Inner projections for two electrons on a 3-sphere

Two electrons on the surface of a 3-sphere in ℝ⁴ have H = −½(∇₁² + ∇₂²) + V, with V = 5/r along the chord r, for unit radius. For a radius of 5 bohr the energy is E/25 hartree. E is the lowest level of symmetry ¹D°, whose states are functions of r times (x₁y₂ − x₂y₁)(z₁ − z₂) + (x₁z₂ − x₂z₁)(y₁ − y₂).

Bounds are rounded outwards (lower ones down, upper ones up). Gaps come from the printed numbers.

Write the state as f(r) times the free state with orbital momenta 1 and 2. On f, H = 11/2 + K + V, and means ⟨…⟩ have the weight r⁶(4 − r²)^(3/2) on [0, 2]. Here Krᵏ = ¼k(k + 10) rᵏ − k(k + 5) rᵏ⁻², so Kr = −6/r + (11/4)r and Kr² = −14 + 6r². Its levels are 0, 6, 14, … ⟨Krᵏ⟩ = 0 and ⟨r⟩ = μ = (16384/3465)/π ≈ 1.505105 give ⟨r⁻¹⟩ = (11/24)μ, ⟨r²⟩ = 7/3, ⟨r³⟩ = (32/13)μ, ⟨r⁴⟩ = 6 and ⟨r⁵⟩ = (256/39)μ.

Schwarz's inequality gives V ≥ |g⟩⟨g|/⟨g²/V⟩ for any g. Choosing g = (K − ε)f makes this weaker repulsion solvable: it lifts as many of K's levels above ε as the quadratic form G = ⟨fg⟩ + ⟨g²/V⟩ has negative directions. Try f = 1 + (5/6)r, with Kf = −5/r + (55/24)r and 1/V = r/5:
⟨f²⟩ = ⟨1 + (5/3)r + (25/36)r²⟩ = 1 + (5/3)μ + 175/108 = 283/108 + (5/3)μ
⟨f Kf⟩ = ⟨−5/r − 25/6 + (55/24)r + (275/144)r²⟩ = −(55/24)μ − 25/6 + (55/24)μ + 1925/432 = 125/432
⟨rf²⟩ = ⟨r + (5/3)r² + (25/36)r³⟩ = μ + 35/9 + (200/117)μ = 35/9 + (317/117)μ
⟨rf Kf⟩ = ⟨−5 − (25/6)r + (55/24)r² + (275/144)r³⟩ = −5 − (25/6)μ + 385/72 + (550/117)μ = 25/72 + (125/234)μ
⟨r(Kf)²⟩ = ⟨25/r − (275/12)r + (3025/576)r³⟩ = (275/24)μ − (275/12)μ + (3025/234)μ = (1375/936)μ.
So G ≈ 0.73156 − 5.5894ε + 1.5934ε², negative from 0.136 to 3.372. Hence E − 11/2 ≥ 3.371. This f has the exact cusp, so (K + V)f = 25/6 + (55/24)r, with mean 3.37266 and variance 0.00360. Temple's bound with the free level 6 is 3.371.

At ε = 3.372, one level must be lifted:
f = 1 + 0.86r + 0.035r²
g = −5.16/r − 3.862 − 0.53492r + 0.09198r²
⟨fg⟩ ≈ ⟨−5.16/r − 8.2996 − 4.03684r − 0.5032212r² + 0.0603806r³ + 0.0032193r⁴⟩ ≈ −18.86621
⟨g²/V⟩ ≈ ⟨5.32512/r + 7.971168 + 4.087084r + 0.6364977r² − 0.08486282r³ − 0.01968078r⁴ + 0.001692064r⁵⟩ ≈ 18.86553.
G ≈ −0.00068 < 0, so E − 11/2 ≥ 3.372. Bazley's projection on 1, 2, 4, 8 and 16 of K's eigenfunctions gives 3.322, 3.3673, 3.37178, 3.372105 and 3.37211917.

Building f from the first n of 1, r, r², …, with Rayleigh–Ritz in the same, encloses E − 11/2. Gaps are relative to V's shift of this level, about 3.37.
n | lower | upper | gap | time
2 | 3.372055 | 3.372147 | 0.0027% | 8 ms
3 | 3.37211930 | 3.37211966 | 1.1×10⁻⁵% | 8 ms
4 | 3.3721195878 | 3.3721195916 | 1.1×10⁻⁷% | 10 ms
So 8.8721195878 ≤ E ≤ 8.8721195916.